Density-matrix bounds for thioformamide (H₂NCHS) as the orbital space grows

The model geometry is planar Cs, with these bond lengths in Å: C–N 1.34; C–S 1.64; N–H1 1.01; N–H2 1.01; C–H3 1.10. Angles: S–C–N 126°, H1–N–C 122°, H2–N–C 119°, H3–C–N 112°. Dihedral: H1–N–C–S 180°. H(M) is the Coulomb Hamiltonian of 10 electrons in the 5 highest filled orbitals of restricted Hartree–Fock/cc-pVDZ and the first M − 5 of their MP2 natural virtual orbitals, with 11 inner orbitals (10 a′, 1 a″) kept full. This finite model is defined by its integrals in double precision, and its lower bounds say nothing about the continuum.

Orbitals (Cs labels; main atomic weights; outer means beyond the valence shells):
1 (a′): σ(C–N, N–H, C–H); C 2p 28%, N 2p 26%, H3 1s 18%
2 (a″): π(C–N); N 2p 63%, C 2p 29%
3 (a′): σ(C–S); S 3p 43%, C 2p 23%, S 3s 19%
4 (a″): mixed π; S 3p 70%, N 2p 21%
5 (a′): S 3p
6 (a″): π*(C–N, C–S); C 2p 56%, S 3p 23%
7 (a′): σ*(C–S); S 3p 42%, C 2p 18%, non-valence 19%
8 (a′): partly outer
9 (a′), 10 (a″): outer S d

E(M) is its lowest singlet eigenvalue, in millihartree (mEh) from the Hartree–Fock determinant Φ, at −491.5961 hartree. How tight are the lower bounds at M = 6, 7, 8 and 10, and does a bound for one space hold in the next?

Energy bounds are rounded outwards (lower ones down, upper ones up), and the tabulated MP2, CCSD and CCSD(T) energies towards E. The gaps and percentages that follow come from the printed numbers, and are rounded up where marked ≤.

⟨H⟩ is linear in the one- and two-electron density matrices (the moments), so its minimum under conditions that every state obeys is a lower bound, here certified in interval arithmetic. The minimizing moments are called the optimum. With annihilators a, occupations n = a†a and their total N, ⟨B†B⟩ ≥ 0 for any linear combination B of monomials aa (D), a†a† (Q) or a†a (G). For aaa (T1) or a†aa (T2), the three-electron terms cancel in ⟨B†B + BB†⟩ ≥ 0. The moments are spin-invariant, and obey the sum rules ⟨X(N − 10)⟩ = ⟨XS_z⟩ = 0 for X = 1 or a†a.

The MP2 occupations of orbitals 6 to 10 are 0.045, 0.024, 0.018, 0.011, 0.011. Full CI gives the trial states Ψ, which are numerically exact.
M | determinants | totally symmetric singlet functions | distinct moments | E ≤
6 | C(6,5)² = 36 | 12 | 201 | −18.3461
7 | C(7,5)² = 441 | 104 | 353 | −40.0082
8 | C(8,5)² = 3,136 | 606 | 583 | −58.3771
10 | C(10,5)² = 63,504 | 9,772 | 1,358 | −90.096

Lower bounds, each with its gap over the correlation energy −E(M) and its seconds:
M | DQ | DQG | DQG+T1 | DQG+T1+T2
6 | −18.3462 (≤ 0.00055%, 0.04) | −18.3462 (≤ 0.00055%, 0.08) | −18.3462 (≤ 0.00055%, 0.1) | −18.3462 (≤ 0.00055%, 0.6)
7 | −121.7 (204%, 0.08) | −41.853 (4.6%, 0.2) | −40.861 (2.1%, 0.3) | −40.0775 (0.17%, 2.2)
8 | −297 (409%, 0.2) | −64.00 (9.6%, 0.4) | −60.76 (4.1%, 1.0) | −58.5732 (0.34%, 6.9)
10 | −519 (476%, 1.7) | −107.57 (19%, 1.9) | −98.94 (9.8%, 4.5) | −90.558 (0.51%, 59)
At M = 6 there are only two holes, for which Q is exact.

At M = 7 (moments are uncertified), the DQG optimum violates T1, for example on orbitals 3 [σ(C–S)], 4 [mixed π], 5 [S 3p], 6 [π*(C–N, C–S)] and 7 [σ*(C–S)]. Take B₁ = a₅↓a₅↑a₃↑, B₂ = a₇↑a₆↓a₄↑ and B₃ = a₇↓a₇↑a₃↑, with {B₁†, B₂} = 0 (braces are anticommutators).
rounded mean of | Ψ | DQG
{B₁†, B₁} = n₃↑n₅↑n₅↓ + (1−n₃↑)(1−n₅↑)(1−n₅↓) = 1 − n₃↑ − n₅↑ − n₅↓ + n₃↑n₅↑ + n₃↑n₅↓ + n₅↑n₅↓ | 0.9877 | 0.9882
{B₂†, B₂} = n₄↑n₆↓n₇↑ + (1−n₄↑)(1−n₆↓)(1−n₇↑) | 0.0049 | 0.0059
{B₃†, B₃} = n₃↑n₇↑n₇↓ + (1−n₃↑)(1−n₇↑)(1−n₇↓) | 0.0034 | 0.0016
{B₁†, B₃} = [n₃↑ + (1−n₃↑)]a†₅↑a†₅↓a₇↓a₇↑ = a†₅↑a†₅↓a₇↓a₇↑ | −0.0332 | −0.0450
{B₂†, B₃} = −[n₇↑ + (1−n₇↑)]a†₄↑a†₆↓a₇↓a₃↑ = −a†₄↑a†₆↓a₇↓a₃↑ | −0.0026 | −0.0035
For B = B₁ + 6B₂ + 14B₃, the last column gives ⟨B†B + BB†⟩ = 0.9882 + 36×0.0059 + 196×0.0016 − 28×0.0450 − 168×0.0035 = −0.3338, against 0.4641 in Ψ. Alone, this 3×3 block gives E ≥ −41.536, closing 17% of the gap.

At M = 7, the DQG optimum violates T2, for example on orbitals 3 [σ(C–S)], 4 [mixed π], 6 [π*(C–N, C–S)] and 7 [σ*(C–S)]. Take B₁ = a†₃↓a₆↑a₃↑ and B₂ = a†₄↓a₇↑a₃↑.
rounded mean of | Ψ | DQG
{B₁†, B₁} = n₃↑(1−n₃↓)n₆↑ + (1−n₃↑)n₃↓(1−n₆↑) = n₃↓ − n₃↑n₃↓ + n₃↑n₆↑ − n₃↓n₆↑ | 0.0054 | 0.0043
{B₂†, B₂} = n₃↑(1−n₄↓)n₇↑ + (1−n₃↑)n₄↓(1−n₇↑) | 0.0019 | 0.0005
{B₁†, B₂} = −[n₃↑ + (1−n₃↑)]a†₄↓a†₆↑a₇↑a₃↓ = −a†₄↓a†₆↑a₇↑a₃↓ | −0.0026 | −0.0035
In the last column the cross term's size exceeds the Cauchy–Schwarz limit √(0.0043×0.0005) = 0.0015. For B = B₁ + B₂, ⟨B†B + BB†⟩ = 0.0043 + 0.0005 − 2×0.0035 = −0.0022, against 0.0021 in Ψ. Alone, this 2×2 block gives E ≥ −41.626, closing 12% of the gap.

At M = 8, the DQG optimum violates T1, for example on orbitals 3 [σ(C–S)], 4 [mixed π], 6 [π*(C–N, C–S)] and 7 [σ*(C–S)]. Take B₁ = a₇↑a₆↓a₄↑ and B₂ = a₇↓a₇↑a₃↑.
rounded mean of | Ψ | DQG
{B₁†, B₁} = n₄↑n₆↓n₇↑ + (1−n₄↑)(1−n₆↓)(1−n₇↑) = 1 − n₄↑ − n₆↓ − n₇↑ + n₄↑n₆↓ + n₄↑n₇↑ + n₆↓n₇↑ | 0.0063 | 0.0057
{B₂†, B₂} = n₃↑n₇↑n₇↓ + (1−n₃↑)(1−n₇↑)(1−n₇↓) | 0.0043 | 0.0005
{B₁†, B₂} = −[n₇↑ + (1−n₇↑)]a†₄↑a†₆↓a₇↓a₃↑ = −a†₄↑a†₆↓a₇↓a₃↑ | −0.0023 | −0.0041
In the last column the cross term's size exceeds the Cauchy–Schwarz limit √(0.0057×0.0005) = 0.0017. For B = B₁ + 2B₂, ⟨B†B + BB†⟩ = 0.0057 + 4×0.0005 − 4×0.0041 = −0.0087, against 0.0143 in Ψ. Alone, this 2×2 block gives E ≥ −63.86, closing 2.5% of the gap.

At M = 8, the DQG optimum violates T2, for example on orbitals 3 [σ(C–S)], 5 [S 3p], 7 [σ*(C–S)] and 8 [partly outer]. Take B₁ = a†₈↓a₈↑a₃↑ and B₂ = a†₇↓a₈↑a₅↑.
rounded mean of | Ψ | DQG
{B₁†, B₁} = n₃↑n₈↑(1−n₈↓) + (1−n₃↑)(1−n₈↑)n₈↓ = n₈↓ + n₃↑n₈↑ − n₃↑n₈↓ − n₈↑n₈↓ | 0.0046 | 0.0035
{B₂†, B₂} = n₅↑(1−n₇↓)n₈↑ + (1−n₅↑)n₇↓(1−n₈↑) | 0.0027 | −0.0002
{B₁†, B₂} = −[n₈↑ + (1−n₈↑)]a†₃↑a†₇↓a₈↓a₅↑ = −a†₃↑a†₇↓a₈↓a₅↑ | −0.0019 | −0.0036
The last column's −0.0002 for B₂ is already impossible, and the cross term makes it worse. For B = B₁ + B₂, ⟨B†B + BB†⟩ = 0.0035 − 0.0002 − 2×0.0036 = −0.0039, against 0.0035 in Ψ. Alone, this 2×2 block gives E ≥ −63.65, closing 6.2% of the gap.

The best bounds enclose the fall in E at each step. The last two columns name the first trial state that lies below the smaller space's lower bound.
step | at least | at most | undercuts DQG | undercuts DQ
6 → 7 | −18.3462 − (−40.0082) = 21.662 | −18.3461 − (−40.0775) = 21.7314 | M = 7 | M = 7
7 → 8 | −40.0775 − (−58.3771) = 18.2996 | −40.0082 − (−58.5732) = 18.565 | M = 8 | none here
8 → 10 | −58.5732 − (−90.096) = 31.5228 | −58.3771 − (−90.558) = 32.1809 | M = 10 | none here
So a bound does not carry over: the best one for M = 6, 7 or 8 is provably false in the next space.

Floating-point approximations, and the side of E(M) on which the bounds put them:
M | MP2 | CCSD | CCSD(T)
6 | −12.4 above | −18.3462 undecided | −18.3462 undecided
7 | −31.4 above | −39.61 above | −39.848 above
8 | −50.3 above | −57.52 above | −58.09 above
10 | −78.9 above | −88.80 above | −89.71 above
With all 45 virtual orbitals, MP2 gives −188.0.